Nine particles with a power-law potential: the lowest level of each permutation symmetry

Nine particles of equal mass move in the three-dimensional continuum at zero total momentum, with H = Σpᵢ²/2m + Σv(rᵢⱼ) over 36 pairs and v(r) = −1/√r. Units are ħ = m = 1. Functions of their positions are sorted by Young diagrams, from the symmetric [9] to the antisymmetric [1,1,1,1,1,1,1,1,1]. Bound the bottom E of the spectrum for each diagram with at most four rows. Which orderings follow?

Bounds and ranges are rounded outwards (lower ends down, upper ends up). Gaps come from the printed numbers.

Pairs. At zero total momentum H is the sum over pairs of ap² + v with a = 2/9 (Hall–Post), so an even pair is above that operator's lowest even level, and an odd pair above its lowest odd one (0 if there is none). These are at least −0.7232 and −0.4732. On average, even pairs outnumber odd ones by the diagram's content, Σ(column − row).
Stars. H is also half the sum, over each choice of a central particle, of the others moving independently around it in ap² + v with a = 1/8 (Lévy-Leblond). They must fill its levels as if each column of the diagram were one kind of fermion. Let Fₙ be the sum of the lowest n states; labels such as 1p count the levels within a partial wave. A column of length n then contributes [(9 − n)Fₙ + nFₙ₋₁]/2. The lowest states are at or above −0.8761 (1s) and −0.5733 (1p ×3).
diagram | content | even, odd pairs | pairs: E ≥
[9] | 36 | 36, 0 | −26.04
[8,1] | 27 | 31.5, 4.5 | −24.92
[7,2] | 20 | 28, 8 | −24.04
[7,1,1] | 18 | 27, 9 | −23.79
[6,3] | 15 | 25.5, 10.5 | −23.42
[6,2,1] | 12 | 24, 12 | −23.04
[6,1,1,1] | 9 | 22.5, 13.5 | −22.67
[5,4] | 12 | 24, 12 | −23.04
[5,3,1] | 8 | 22, 14 | −22.54
[5,2,2] | 6 | 21, 15 | −22.29
[5,2,1,1] | 4 | 20, 16 | −22.04
[4,4,1] | 6 | 21, 15 | −22.29
[4,3,2] | 3 | 19.5, 16.5 | −21.92
[4,3,1,1] | 1 | 18.5, 17.5 | −21.67
[4,2,2,1] | −1 | 17.5, 18.5 | −21.42
[3,3,3] | 0 | 18, 18 | −21.54
[3,3,2,1] | −3 | 16.5, 19.5 | −21.17
[3,2,2,2] | −6 | 15, 21 | −20.79
Stars beat pairs for none of these; for [3,2,2,2] they give 5 F₄ + 4 F₃ + 4 F₁ ≥ −24.58.

Upper bounds come from one determinant for each column, a product that has exactly that symmetry because the columns fill nested sets of oscillator orbitals, the lowest being exp(−r²/2s), filled in the order x, y, z, xx, xy, xz, yy, …. With Q quanta, their internal kinetic energy is (Q + 12)/2s, and their potential energy is a sum of Talmi integrals Iₖ, the means of v in the densities r²ᵏ exp(−r²/2s). As v is concave in r², any tangent α + λr² lies above it, and that solvable problem bounds E from the same side (envelope theory). The gap to the best lower bound is relative to the size of the lower bound.
diagram | Q | ⟨V⟩ | s | E ≤ | envelope: E ≤ | gap
[9] | 0 | 36I₀ | 0.712 | −25.27 | −21.42 | 3.0%
[8,1] | 1 | (63/2)I₀ + (9/2)I₁ | 0.815 | −23.93 | −20.31 | 4.0%
[7,2] | 2 | (111/4)I₀ + (15/2)I₁ + (3/4)I₂ | 0.923 | −22.74 | −19.33 | 5.4%
[7,1,1] | 2 | 27I₀ + 9I₁ | 0.926 | −22.68 | −19.33 | 4.7%
[6,3] | 3 | (99/4)I₀ + 9I₁ + (9/4)I₂ | 1.04 | −21.69 | −18.46 | 7.4%
[6,2,1] | 3 | (47/2)I₀ + (23/2)I₁ + I₂ | 1.04 | −21.60 | −18.46 | 6.3%
[6,1,1,1] | 3 | (45/2)I₀ + (27/2)I₁ | 1.04 | −21.53 | −18.46 | 5.0%
[5,4] | 4 | (45/2)I₀ + 9I₁ + (9/2)I₂ | 1.16 | −20.76 | −17.69 | 9.9%
[5,3,1] | 4 | (83/4)I₀ + (25/2)I₁ + (11/4)I₂ | 1.16 | −20.64 | −17.69 | 8.4%
[5,2,2] | 4 | 20I₀ + 14I₁ + 2I₂ | 1.17 | −20.58 | −17.69 | 7.7%
[5,2,1,1] | 4 | (77/4)I₀ + (31/2)I₁ + (5/4)I₂ | 1.17 | −20.53 | −17.69 | 6.9%
[4,4,1] | 5 | (75/4)I₀ + 12I₁ + (21/4)I₂ | 1.29 | −19.78 | −16.98 | 11%
[4,3,2] | 5 | (35/2)I₀ + (29/2)I₁ + 4I₂ | 1.29 | −19.70 | −16.98 | 10%
[4,3,1,1] | 5 | (67/4)I₀ + 16I₁ + (13/4)I₂ | 1.3 | −19.65 | −16.98 | 9.3%
[4,2,2,1] | 5 | 16I₀ + (35/2)I₁ + (5/2)I₂ | 1.3 | −19.60 | −16.98 | 8.5%
[3,3,3] | 6 | 15I₀ + 15I₁ + 6I₂ | 1.43 | −18.87 | −16.35 | 12%
[3,3,2,1] | 6 | (55/4)I₀ + (35/2)I₁ + (19/4)I₂ | 1.44 | −18.79 | −16.35 | 11%
[3,2,2,2] | 6 | (51/4)I₀ + (39/2)I₁ + (15/4)I₂ | 1.44 | −18.72 | −16.35 | 10%

What follows. The bounds order 66 of the 153 pairs of diagrams, through chains of these steps: [9] is below [8,1] and [7,2]; [8,1] is below [7,1,1], [6,3], [6,2,1] and [5,4]; [7,2] and [7,1,1] are below [6,1,1,1], [5,3,1], [5,2,2], [5,2,1,1], [4,4,1], [4,3,2], [4,3,1,1] and [3,3,3]; [6,3] is below [4,3,1,1], [4,2,2,1], [3,3,3], [3,3,2,1] and [3,2,2,2]; [6,2,1] is below [4,2,2,1], [3,3,3], [3,3,2,1] and [3,2,2,2]; [6,1,1,1] is below [4,2,2,1], [3,3,2,1] and [3,2,2,2]. The step from [9] to [8,1] costs between 0.35 and 2.2.